The spin of six strongly repelling electrons on a seven-site cluster with 16 bonds

The seven sites have one orbital each, and the 16 bonds are 1–2–…–7, 1–3, 1–5, 1–6, 1–7, 2–5, 2–7, 3–6, 3–7, 4–6 and 5–7. The Hamiltonian is H = −t Σ hᵢⱼ + U Σ nᵢ↑nᵢ↓, where hᵢⱼ = Σσ (c†ᵢσ cⱼσ + h.c.) hops along a bond. Here t = −1, so energies are in units of |t|.

This finite Hubbard model holds six electrons, and E(S) is its lowest energy with total spin S. Which spin does the ground state have at large U, and from which U on can that be proved?

Each U that suffices for the proof is rounded up, as are bounds marked ≤, and any U up to which a trial state wins is rounded down. Ratios and percentages come from the printed numbers.

The one-electron levels are −2.29022, −1.76803, −1, −0.40284, 0, 0.78697 and 4.67412. The fully polarized state fills the lowest six, for an energy of −4.6741 at any U. There is one hole, and the product of the matrix elements −t is positive around every loop, so Nagaoka's theorem puts that state among the lowest at U = ∞. Let T be the hopping, P project on states with no doubly occupied site, and Q = 1 − P. At U = ∞ only PTP is left.

S | multiplets in P | in Q | lowest of T | lowest of PTP
0 | 35 | 455 | −10.1165 | −3.5023
1 | 63 | 525 | −9.5193 | −3.9651
2 | 35 | 105 | −7.7513 | −4.4631
3 | 7 | 0 | −4.6741 | −4.6741

The septet wins at U = ∞, and since that state feels no repulsion, its energy E* ≈ −4.6741 is an upper bound at every U. For another spin, let γ be the height of PTP above E*, and κ the depth of T below E*, so that Q(H − E*)Q ≥ U − κ. With B = QTP, the Schur complement shows that this spin lies above E* once U > κ + ‖B(PTP − E*)⁻¹B†‖, and more crudely once U > κ + ‖B‖²/γ. For S = 2 the crude value is about 3.0772 + 19.03/0.2110. Keeping all of QHQ gives the exact U at which the spin passes E*. Each value is rounded up and verified (0.4 s in all), and covers every larger U.

S | κ | γ | ‖B‖² | U that suffices: crude | with the resolvent | with all of QHQ
0 | 5.4424 | 1.1718 | 30.11 | 31.2 | 17.8 | 10.7
1 | 4.8452 | 0.7090 | 27.01 | 43.0 | 22.1 | 15.9
2 | 3.0772 | 0.2110 | 19.03 | 93.3 | 30.2 | 25.8

So the ground state is a septet for every U ≥ 25.8. The crude test asks for 3.6 times that, and the resolvent for 1.17 times. Trial states show where full polarization fails. Moving the top electron to the lowest orbital with its spin reversed gains 3.0772, and costs U times the double occupancy Σ⟨nᵢ↑⟩⟨nᵢ↓⟩ = 2×0.756×0.046 + 0.648×0.088 + 2×0.840×0.308 + 0.469×0.192 + 0.690×0.011 ≈ 0.742. A Gutzwiller factor g on the doubly occupied amplitudes trades one for the other.

g | ⟨T⟩ − E* ≤ | double occupancy ≤ | beats E* for U <
1 | −3.0771 | 0.74249 | 4.14
0.7 | −2.9004 | 0.58555 | 4.95
0.5 | −2.3888 | 0.41888 | 5.70
0.3 | −1.2338 | 0.20603 | 5.98
0.2 | −0.3583 | 0.10341 | 3.46
0.1 | 0.6532 | 0.02803 | never

The best state with one reversed spin beats E* up to U = 25.7. The threshold for full polarization therefore lies between 25.7 and 25.8. The table's best Gutzwiller state gets to 23% of the latter. Uncertified values of E(S) − E*, for the spins that depend on U, are:

U | S = 0 | S = 1 | S = 2
1 | −4.085 | −3.811 | −2.382
2 | −2.947 | −2.936 | −1.804
5 | −1.156 | −1.273 | −0.832
10 | −0.082 | −0.387 | −0.330
20 | 0.591 | 0.146 | −0.061
50 | 0.938 | 0.482 | 0.102
100 | 1.055 | 0.596 | 0.157

Other electron numbers N < 7 go the same way.

N | E* | other S | κ | γ | ‖B‖² | U with the resolvent | with all of QHQ
2 | −4.0582 (S = 1) | 0 | 0.5222 | 0.3821 | 18.95 | 8.12 | 3.54
3 | −5.0582 (S = 3/2) | 1/2 | 1.2903 | 0.0126 | 21.74 | 297 | 293
4 | −5.7271 (S = 1) | 0 | 2.3894 | 0.0939 | 26.36 | 75.8 | 70.6
4 | the same | 2 | −0.2660 | 0.2660 | 0.00 | 0 | 0
5 | −5.7939 (S = 1/2) | 3/2 | 1.9574 | 0.1087 | 21.69 | 57.4 | 53.2
5 | the same | 5/2 | −0.3328 | 0.3328 | 0.00 | 0 | 0